A Delsarte–Yudin test of the axes through the roots of D₈ as a ground state of exp(−2r)/r on ℝP⁷

N = 56 undirected axes in ℝ⁸ act as classical particles. Two at an angle θ have the distance r = sin θ. The energy E sums exp(−2r)/r over all 1540 pairs, and E₀ is its minimum. The candidate is the axes through the vectors in ℝ⁸ with 2 entries ±1 and any others 0, normalized.

Bounds are rounded outwards (lower ones down, upper ones up). Unlike other decimals, differences from a bound (also as percentages) use its printed value.

A vector that shares j nonzero positions with a given one, i of them with the opposite sign, can be chosen in C(2, j) C(j, i) C(6, 2 − j) 2^(2 − j) ways, and the inner product is (j − 2i)/2. Opposite points share an axis, so the counts at ± each inner product are added and halved.

Write exp(−2r)/r as f(t), with t = cos²θ. The zonal polynomials of ℝP⁷ are P₁ = (8t − 1)/7, P₂ = (40t² − 20t + 1)/21, P₃ = (896t³ − 840t² + 180t − 5)/231, … Decimals are calculated from unrounded values, and then rounded.
t | partners n | f | P₁ | P₂ | P₃
0 | 31 | 0.135335 | −1/7 | 1/21 | −5/231
1/4 | 24 | 0.204291 | 1/7 | −1/14 | 1/154
So E/N = ½ Σ n f = 4.5492. The candidate's structure factors S_k = 1 + Σ n P_k are S₁ = 0, S₂ = 16/21, S₃ = 16/33, so it's a 1-design. Any configuration's S_k are sums of squares, and for h = Σ c_k P_k,
2E/N = 56c₀ − h(1) + Σ n (f − h) + Σ_(k≥1) c_k S_k.
A bound needs h ≤ f and c₁, c₂, … ≥ 0.

Interpolating f at its own 0, 1/4, 1/4 gives Newton coefficients 0.135335, 0.275823, 0.385064, and h = 0.17222 + 0.325578 P₁ + 0.202159 P₂. It proves E₀/N ≥ 4.4721, and misses the candidate by (c₂S₂)/2 ≈ 0.077.

In an ideal 2-design, the 55 partners would have Σt = 6, Σt² = 11/10. Radau quadrature puts them at 0 and the root of 60t − 11, with weights 22.27, 32.73. The divided differences of f at 0, 11/60, 11/60 are
order 0: 0.135335, 0.181567, 0.181567
order 1: 0.252173, 0.31208
order 2: 0.326761
Newton's products expand as
t = 1/8 + (7/8) P₁
t(t − 11/60) = 7/480 + (133/480) P₁ + (21/40) P₂
So h = 0.171622 + 0.311192 P₁ + 0.171549 P₂. The slack f − h = t(t − 11/60)² f⁽³⁾(ξ)/6 is nonnegative, like every derivative of f. Hence E₀/N ≥ (56c₀ − h(1))/2 ≈ (56 × 0.171622 − 0.654363)/2, and
4.4782 ≤ E₀/N ≤ 4.5492.

These bounds differ by 0.0710, which is 23% of the 0.303 saved over random positions. Of the slack, 7.9% comes from t = 1/4 and 92.1% from S₂. The candidate is not a ground state: numerical descent reaches a verified E/N ≤ 4.4824, which is below the candidate's E/N by 0.0668, or 94% of the gap. So 4.4782 ≤ E₀/N ≤ 4.4824.

Lower degrees give 4.41 (degree 1, contacts at 0.109).